Eight pairs in 16 levels with a shell gap, with a repulsion that is offset near the Fermi level

A grain has 16 twofold levels at ε₁, …, ε₁₆ = 0, 1, 2, 3, 4, 5, 6, 7, 12, 13, 14, 15, 16, 17, 18, 19. With b_i† creating a pair in level i and n_i = b_i†b_i = 0 or 1, H = Σ 2ε_i n_i − Σ G_ij b_i†b_j, where G_ij = 0 if both i and j lie in 7…10, and −0.6 otherwise. Bound the lowest energy E of 16 electrons that are all paired (12,870 states).

Bounds are rounded outwards (lower ones down, upper ones up). Gaps come from the printed numbers.

The best single filling of eight levels gives E ≤ 56 + 3.6 = 59.6. Second-order perturbation theory lowers that by 0.6²/13.4 + 0.6²/14.6 + 0.6²/15.4 + 0.6²/15.4 + … (60 terms) ≈ 0.925, to 58.675, which the bounds below show to be under E. ⟨H⟩ is linear in the positive matrix P_ij = ⟨b_i†b_j⟩ of trace 8, and a single pair's energies are ≥ 0.29, 2.33, 4.36, 6.39, …, so E ≥ 8·0.29 = 2.32. Yang's cap of 8·9/16 = 9/2 on P's eigenvalues gives E ≥ (9/2)·0.29 + (7/2)·2.33 ≥ 9.46.

Projected BCS gives E ≤ 58.9542 and diagonalization gives E ≤ 58.8833, a gain of 0.7167 on the single filling, and gaps are shares of that. Minimizing ⟨H⟩ under more and more conditions that every state obeys (⪰ 0 marks a Gram matrix) gives lower bounds:
(1) P ⪰ 0, ⟨n_i⟩ ≤ 1 and Σ⟨n_i⟩ = 8 (136 moments, 40 ms): E ≥ 53.3394, gap 774%. This optimum has |P(7,8)| = 0.99, above √((1 − ⟨n₇⟩)(1 − ⟨n₈⟩)) = √((1 − 1.00)(1 − 0.98)), which (2) forbids.
(2) Holes, ⟨b_i b_j†⟩ ⪰ 0 (136 moments, 50 ms): E ≥ 58.8801, gap 0.45%.
(3) Positive density matrices for all 120 sets of two levels (256 moments, 0.4 s): E ≥ 58.8801, no gain to these digits.
(4) ⟨n_i n_j⟩ ⪰ 0 and Σ_j ⟨n_i n_j⟩ = 8⟨n_i⟩ (256 moments, 0.4 s): E ≥ 58.8801, no gain to these digits.
(5) The 32 matrices ⟨m b_i†b_j + (1 − m) b_j b_i†⟩ ⪰ 0, with m = n_k or 1 − n_k and i, j ≠ k (256 moments, 0.7 s): E ≥ 58.8801, no gain to these digits.
(6) Both halves of (5) separately, with Σ_(k≠i,j) ⟨n_k b_i†b_j⟩ = 7 P_ij for i ≠ j (1,936 moments, 5 s): E ≥ 58.8812, gap 0.29%.
At (5), dropping (2) gives 58.8449, (3) gives 58.8801 and (4) gives 58.8801.

Some of the moments at some of these optima (uncertified), beside the trial states':
optimum | (1) | (2) | (4) | projected BCS | diagonalization
⟨n₁⟩ | 1.00 | 1.00 | 1.00 | 1.00 | 1.00
⟨n₅⟩ | 1.00 | 1.00 | 1.00 | 1.00 | 1.00
⟨n₆⟩ | 1.00 | 1.00 | 1.00 | 1.00 | 1.00
⟨n₇⟩ | 1.00 | 1.00 | 1.00 | 1.00 | 1.00
⟨n₈⟩ | 0.98 | 1.00 | 1.00 | 1.00 | 1.00
⟨n₉⟩ | 0.01 | 0.01 | 0.01 | 0.003 | 0.01
⟨n₁₀⟩ | 0.01 | 0.004 | 0.004 | 0.003 | 0.004
⟨n₁₁⟩ | 0.00 | 0.004 | 0.004 | 0.004 | 0.004
⟨n₁₂⟩ | 0.00 | 0.004 | 0.004 | 0.003 | 0.004
⟨n₁₆⟩ | 0.00 | 0.002 | 0.002 | 0.002 | 0.002
P(8,1) | −0.37 | 0.002 | 0.002 | 0.002 | 0.002
P(8,7) | 0.99 | 0.004 | 0.004 | 0.002 | 0.004
P(8,9) | 0.12 | 0.02 | 0.02 | −0.02 | 0.02
P(8,10) | 0.10 | 0.01 | 0.01 | −0.02 | 0.01
P(8,16) | 0.00 | −0.02 | −0.02 | −0.02 | −0.02
P's top eigenvalue | 2.81 | 1.04 | 1.04 | 1.04 | 1.04

In all, E is 58.8812 to 58.8833, with the lower bound from step (6), whose own certificate isn't printed. Other sectors are bounded by separate runs of step (6) and of the trial states. A single electron added to level 9 blocks it and brings ε = 12, for an energy of 70.9727 to 70.9742, while 8 pairs have 58.8812 to 58.8833 and 9 have 82.7820 to 82.7855. The first minus the mean of the other two, an odd–even difference, is 0.1383 to 0.1426, so an unpaired electron in this level costs energy.